Spectral gap of a quantum graph with 14 vertices and 18 wires

The wires are AC, AL, BD, BK, CL, CM, DE, DK, EF, EG, GH, GI, IJ of length 1; AB, FJ, FN, IK, JL of length 2. The Hamiltonian is −d²/dx², with ψ continuous and outgoing slopes that add up to zero at each vertex, so λ₁ = 0. Bound the gap λ₂. How far does it rise when two vertices are merged?

Bounds are rounded outwards (lower ones down, upper ones up). Percentages and ratios come from the printed bounds.

Cutting CM, FN or GH disconnects the graph, so rearrangement compares it only with an interval of the same length 23 (Nicaise): λ₂ ≥ π²/529 ≥ 0.0186.

From above, take ψ linear on each wire, with A = 8, B = 1, C = 10, D = −2, E = −5, F = −6, G = −5, H = −5, I = −3, J = −1, K = −1, L = 8, M = 11, N = −9.

wire | ℓ | ∫ψ′² | ∫ψ | ∫ψ²
AB | 2 | 49/2 | 9 | 146/3
AC | 1 | 4 | 9 | 244/3
AL | 1 | 0 | 8 | 64
BD | 1 | 9 | −1/2 | 1
BK | 1 | 4 | 0 | 1/3
CL | 1 | 4 | 9 | 244/3
CM | 1 | 1 | 21/2 | 331/3
DE | 1 | 9 | −7/2 | 13
DK | 1 | 1 | −3/2 | 7/3
EF | 1 | 1 | −11/2 | 91/3
EG | 1 | 0 | −5 | 25
FJ | 2 | 25/2 | −7 | 86/3
FN | 2 | 9/2 | −15 | 114
GH | 1 | 0 | −5 | 25
GI | 1 | 4 | −4 | 49/3
IJ | 1 | 4 | −2 | 13/3
IK | 2 | 2 | −4 | 26/3
JL | 2 | 81/2 | 7 | 38
all | 23 | 125 | −1/2 | 2078/3

With its mean removed, λ₂ ≤ 125/(2078/3 − (−1/2)²/23) = 34500/191173 ≤ 0.1805.

On all such functions, ∫ψ′² − 0.15∫ψ² has the diagonal (2.3, 2.3, 2.85, 2.85, 2.85, 1.75, 2.85, 0.95, 2.3, 1.75, 2.3, 2.3, 0.95, 0.4) and the off-diagonals −1.025 for ℓ = 1 and −0.55 for ℓ = 2. Of its pivots 2.30, 2.17, 2.37, 2.36, 2.40, 1.31, 2.27, 0.487, 1.40, 0.482, −1.85, 1.36, 0.274, 0.151, one is negative, so these functions' gap exceeds 0.15. The rest of a general ψ vanishes at the vertices, adds its energy without a cross term, and costs at least π²/4. By Cauchy–Schwarz, 1/λ₂ ≤ 1/0.15 + 4/π², so λ₂ ≥ 0.1414. Dividing the wires into equal elements, the same two arguments give:

length | nodes | lower | upper | width/upper | time
1 | 19 | 0.1725 | 0.1757 | 1.8% | 2 ms
1/2 | 42 | 0.17297 | 0.17374 | 0.44% | 4 ms
1/4 | 88 | 0.17307 | 0.17327 | 0.12% | 6 ms
1/8 | 180 | 0.173102 | 0.173150 | 0.028% | 20 ms

On a wire of length ℓ, a solution of energy k² is fixed by its end values, which allows an exact count. The number of levels below k² is Σ⌊kℓ/π⌋ plus the number of negative Gaussian pivots of the vertex matrix with diagonal Σ cot kℓ and off-diagonals −1/sin kℓ.

Here every kℓ is below π, so only the pivots count.

k | pivots, A to N | count
0.41606 | 5.44, 5.10, 5.59, 5.57, 5.69, 3.01, 5.33, 1.11, 3.10, 0.621, −12.1, 2.70, 0.389, 9.7×10⁻⁵ | 1
0.41607 | 5.44, 5.10, 5.59, 5.57, 5.69, 3.01, 5.33, 1.11, 3.10, 0.621, −12.1, 2.70, 0.389, −8.1×10⁻⁵ | 2

The count alone gives 0.1731059 ≤ λ₂ ≤ 0.1731143, and its lower bound is 9.3 times the first one.

Merging is one constraint, so the new gap lies between λ₂ and λ₃. The same count gives λ₃ ≤ 0.3232, and is repeated for seven of the 91 pairs, starting where the trial ψ differs most.

merged | trial ψ at its vertices | new λ₂ ≥ | new λ₂ ≤ | change of midpoint
M with N | 11, −9 | 0.27445 | 0.27446 | +59%
F with L | −6, 8 | 0.31548 | 0.31549 | +82%
A with I | 8, −3 | 0.27062 | 0.27063 | +56%
J with N | −1, −9 | 0.19301 | 0.19302 | +11%
D with F | −2, −6 | 0.18442 | 0.18443 | +6.5%
D with G | −2, −5 | 0.17903 | 0.17904 | +3.4%
I with K | −3, −1 | 0.17547 | 0.17548 | +1.4%

Among these, the largest rise is 82%, for F with L.